Ground state of 9 logarithmic charges on the interval (0, 1) beside 2 fixed charges

9 classical unit charges move on the interval (0, 1), with the pair energy −ln|x − x′|. Each also has the energy U(x) = −(1/2) ln|x| − 3 ln|x − 1|, from a charge 1/2 fixed at 0 and a charge 3 fixed at 1. Find the lowest energy E₀, and how close small clusters come to it from below.

Bounds are rounded outwards (lower ones down, upper ones up). Gaps come from the printed bounds.

With the order fixed, every term is convex, so the energy lies above its tangent plane and a stationary point is that sector's minimum. Following Stieltjes, let y = Π(x − x_i). The force on x_i from the other mobile charges is y″/(2y′), and must equal U′ = −(1/2)/x − 3/(x − 1). So (x² − x)y″ + (7x − 1)y′ vanishes at all 9 zeros of y, and is a multiple of y. The leading power fixes the factor as 135.

The operator acts as x ↦ 7x − 1, x² ↦ 16x² − 4x, x³ ↦ 27x³ − 9x², x⁴ ↦ 40x⁴ − 16x³, x⁵ ↦ 55x⁵ − 25x⁴, x⁶ ↦ 72x⁶ − 36x⁵, x⁷ ↦ 91x⁷ − 49x⁶, x⁸ ↦ 112x⁸ − 64x⁷, x⁹ ↦ 135x⁹ − 81x⁸. Matching powers from the top, each coefficient is the one before times −81/23, −16/11, −7/9, −9/20, −5/19, −4/27, −9/119, −1/32, −1/135, so y is proportional to the shifted Jacobi polynomial 817190x⁹ − 2877930x⁸ + 4186080x⁷ − 3255840x⁶ + 1465128x⁵ − 385560x⁴ + 57120x³ − 4320x² + 135x − 1, with zeros at 0.01, 0.054, 0.13, 0.233, 0.355, 0.489, 0.625, 0.755, 0.871.

The energy needs only symmetric functions. The discriminant Π(x_i − x_j)² is 2¹⁵·3¹⁸·5⁻⁸·7⁸·11⁻¹⁰·13⁷·17⁻¹⁰·19⁻¹²·23⁻¹⁶, while |y(0)| = 2⁻¹·5⁻¹·11⁻¹·17⁻¹·19⁻¹·23⁻¹ and |y(1)| = 5⁻¹·7·13·17⁻¹·19⁻¹·23⁻¹. So
E₀ = −7 ln 2 − 9 ln 3 + 7.5 ln 5 − 7 ln 7 + 5.5 ln 11 − 6.5 ln 13 + 8.5 ln 17 + 9.5 ln 19 + 11.5 ln 23,
which lies between 68.338792 and 68.338793.

Cluster bounds, for comparison. Averaging over all subsets of m charges, E is 72/(m(m − 1)) times the mean energy of a subset in the weaker field tU, with t = (m − 1)/8. The same equation gives a subset's minimum, here for some of the m. The last column is the gap per pair, relative to the unit coupling.
m | t | polynomial | best positions | minimum | factor | lower bound | gap
2 | 1/8 | 115x² − 90x + 3 | 0.035, 0.748 | 1.09618 | 36 | 39.462 | 80%
3 | 1/4 | 437x³ − 513x² + 135x − 3 | 0.024, 0.352, 0.797 | 4.346498 | 12 | 52.157 | 45%
4 | 3/8 | 371795x⁴ − 581940x³ + 271890x² − 37620x + 627 | 0.019, 0.206, 0.517, 0.823 | 9.67438 | 6 | 58.046 | 29%
6 | 5/8 | … | 0.014, 0.102, 0.258, 0.457, 0.666, 0.851 | 26.68508 | 12/5 | 64.044 | 12%
8 | 7/8 | … | 0.011, 0.065, 0.158, 0.283, 0.43, 0.584, 0.733, 0.865 | 52.28794 | 9/7 | 67.227 | 3.1%